Weighted clusters for the spin-1/2 Heisenberg model on the bilayer Shastry–Sutherland lattice, J = (−1, 0.3, 0.3)

Spins 1/2 sit on the infinite bilayer Shastry–Sutherland lattice. Its 2D cell has eight sites (A1 to A8), and A2(0,1) is A2 shifted by (0,1) cells. Each cell's 24 bonds form three symmetry classes:
class 1, J₁ = −1: A1–A2, A1–A2(0,1), A1–A3, A1–A3(−1,0), A2–A4, A2–A4(−1,0), A3–A4, A3–A4(0,1), A5–A6, A5–A6(1,0), A5–A8, A5–A8(0,−1), A6–A7, A6–A7(0,−1), A7–A8, A7–A8(−1,0) (in a layer, making separate nets)
class 2, J₂ = 0.3: A1–A4(−1,1), A2–A3, A5–A7(1,−1), A6–A8 (in a layer, making dimers)
class 3, J₃ = 0.3: A1–A7, A2–A6, A3–A8, A4–A5 (rungs, making dimers)
H = Σ J Sᵢ·Sⱼ counts each bond once, with ħ = 1. Bound the ground-state energy per site, e.

Bounds are rounded outwards (lower ones down, upper ones up). Gaps and percentages come from the printed numbers.

Let c₁, c₂, c₃ be the means of ⟨S·S⟩ over each class. Then e = −2c₁ + 0.15 c₂ + 0.15 c₃. Adding angular momenta shows −c₁ ≥ −1/4 on a bond and c₂ + c₃ ≥ −1 on a two-arm star (A1, A7, A4(−1,1)). Multiplying by 2 and 0.15 and summing gives e ≥ −0.6500.

Any state bounds e from above. These repeat a unit along the given cell vectors, perhaps with commuting or disjoint gates on top, so that interval arithmetic can evaluate them on the infinite lattice.
optimized unit | repeated by | e ≤
eight unentangled spins | (1,0) (0,1) | −0.5 + 10⁻⁶
eight spins with 24 commuting gates exp(−iθSᶻSᶻ), one a bond, in local axes | (1,0) (0,1) | −0.5030
one 16-site cluster | (1,0) (0,2) | −0.5037
one 16-site cluster joined by four 4-site gates | (1,1) (1,−1) | −0.5040

For Anderson's cluster bound, spread one cell's total couplings, −16 for c₁, 1.2 for c₂ and 1.2 for c₃, over the matching terms in a cluster, to make an operator W. Averaged over its symmetry copies, ⟨W⟩ = 8e in the ground state, so e ≥ λ/8 for its lowest eigenvalue λ. The weights can be tuned, and other terms added with weights that cancel over equivalent places, since neither changes that average. These are six of 50 clusters tried with tuned weights, each the best trade-off of bound and simplicity in its size range, except IV, picked as a weaker contrast:
I, A1 with five of its six neighbours: A1, A7, A2, A3, A2(0,1), A3(−1,0)
II, A1 with its six neighbours and one further site: A1, A4(−1,1), A7, A2, A3, A4, A2(0,1), A3(−1,0)
III, a triangle with eight of its eleven neighbours: A1, A2, A3, A4, A7, A6, A8, A2(0,1), A3(−1,0), A4(−1,0), A4(0,1)
IV, a square with eight of its twelve neighbours: A1, A7, A5(−1,1), A4(−1,1), A2, A3, A6, A8, A2(−1,1), A3(−1,1), A6(−1,1), A8(−1,1)
V, a triangle with ten of its eleven neighbours: A1, A2, A3, A4, A7, A6, A8, A2(0,1), A3(−1,0), A4(−1,0), A4(0,1), A1(1,0), A1(0,−1)
VI, a class-2 bond with its eight neighbours and six further sites: A1, A4(−1,1), A2(0,1), A3(−1,0), A7, A5(−1,1), A6(0,1), A8(−1,0), A2, A3, A2(−1,1), A3(−1,1), A1(−1,0), A1(0,1), A4(−1,0), A4(0,1)

The table has certified lower bounds on e, with the number of free weights in brackets. The gap is from a row's best bound to the best trial state's energy, relative to that energy's magnitude, 0.5040.
cluster | sites | bonds by class | equal weights | tuned weights | added pair terms | added four-site terms | gap | seconds
I | 6 | 4+1+1 | −0.5193 | −0.5193 (1) | −0.5193 (2) | none free | 3.0% | 0.1
II | 8 | 8+2+1 | −0.5217 | −0.5161 (4) | −0.5154 (6) | −0.5154 (8) | 2.3% | 0.2
III | 11 | 12+2+3 | −0.5169 | −0.5137 (7) | −0.5131 (16) | −0.5128 (79) | 1.7% | 13
IV | 12 | 8+6+6 | −0.5488 | −0.5167 (2) | −0.5167 (3) | −0.5167 (6) | 2.5% | 1
V | 13 | 14+4+3 | −0.5137 | −0.5116 (9) | −0.5111 (26) | not run | 1.4% | 2
VI | 16 | 20+4+4 | −0.5119 | −0.5103 (7) | −0.5099 (19) | not run | 1.2% | 20
On VI, tuned weights close 20% of the gap from −0.5119 and added pair terms 5.1%. The 11 sites of III beat the 12 of IV by 0.0039.

Number the sites of V from 1 to 13. Each row's terms share its weight evenly.
for | terms | equal weight | mean in a ground state of that W | tuned weight
c₁ | 1–2, 1–3 | −16/7 | 0.245 | −2.68
c₁ | 1–8, 1–9 | −16/7 | 0.248 | −2.04
c₁ | 2–4, 3–4 | −16/7 | 0.246 | −1.19
c₁ | 2–10, 3–11 | −16/7 | 0.247 | −3.23
c₁ | 2–13, 3–12 | −16/7 | 0.248 | −3.2
c₁ | 5–6, 5–7 | −16/7 | 0.243 | −3.85
c₁ | 8–11, 9–10 | −16/7 | 0.250 | 0.19
c₂ | 2–3 | 0.3 | 0.236 | 0.9
c₂ | 6–7 | 0.3 | 0.230 | −1.18
c₂ | 10–13, 11–12 | 0.6 | 0.250 | 1.48
c₃ | 1–5 | 0.4 | −0.360 | 0.44
c₃ | 2–6, 3–7 | 0.8 | −0.388 | 0.76
Equal weights let c₁ be 0.243 on 5–6 but 0.250 on the equivalent 8–11. Tuning gives these two terms the weights −1.9 and 0.095, and both means become 0.248 in a mixture of the tuned W's lowest states. For total Sᶻ = 3/2, 5/2, 7/2, 9/2, 11/2, W's lowest levels are −4.0928, −4.0928, −4.0928, −3.9066, −3.6761, and no other sector goes below the least of them. With these rounded weights, interval Cholesky factorization proves W ≥ −4.0928, so e ≥ −0.5116.

That optimum still tells apart operators that the lattice makes equivalent. Added terms equalize the set below, the best of up to four tried, using five of the 17 further free weights.
added terms | mean beforehand | weight
S·S on 1–6, 1–7 | −0.303 | −0.436
S·S on 2–5, 3–5 | −0.300 | −0.187
S·S on 4–6, 4–7 | −0.288 | 0.132
S·S on 5–8, 5–9 | −0.292 | 0.259
S·S on 6–10, 7–11 | −0.302 | 0.118
S·S on 6–13, 7–12 | −0.301 | 0.114
The twelve earlier weights are now −0.386, 0.135, 0.103, −1.533, −1.589, −12.736, 0.006, 0.214, 0.184, 0.802, 0.547, 0.653. With this rounding, W ≥ −4.0889, so e ≥ −0.5112, a gain of 0.0004. The table's −0.5111 comes from a separate certificate, with all 26 free weights tuned to seven decimals.

The best lower bound is the table's entry for VI with added pair terms, whose certificate isn't printed. So −0.5099 ≤ e ≤ −0.5040, which is 0.0040 to 0.0099 below the unentangled state's −0.5. Diagonalizing 16 sites with periods (1,1) (1,−1) gives an uncertified −0.5126, which the lower bound rules out for the infinite lattice.
uncertified mean | optimum of cluster VI | best trial state | difference × coefficient in e
c₁ | 0.2480 | 0.2478 | 0.0004
c₂ | 0.2470 | 0.2467 | −0.00005
c₃ | −0.3397 | −0.3024 | 0.0056
The last column adds up to 0.0060, which differs from cluster VI's gap of 0.0059 owing to rounding.

Retuning cluster V, without added terms, at other values of J₂ gives these bounds, beside its uncertified means:
J₂ | e ≥ | c₁ | c₂ | c₃
−0.3 | −0.5859 | 0.25 | 0.25 | −0.34
−0.1 | −0.5611 | 0.25 | 0.25 | −0.35
0.1 | −0.5363 | 0.25 | 0.25 | −0.35
0.5 | −0.4872 | 0.25 | 0.24 | −0.36
0.7 | −0.4630 | 0.25 | 0.24 | −0.37
1.1 | −0.4512 | 0.10 | −0.34 | −0.44
Used as a trial state at another J₂, the original ground state has energy e + (0.5 c₂)(J₂ − 0.3), which can't be below that row's bound. Since e ≤ −0.5040, J₂ = 0.7 gives c₂ ≥ (−0.4630 + 0.5040)/0.2 ≥ 0.205.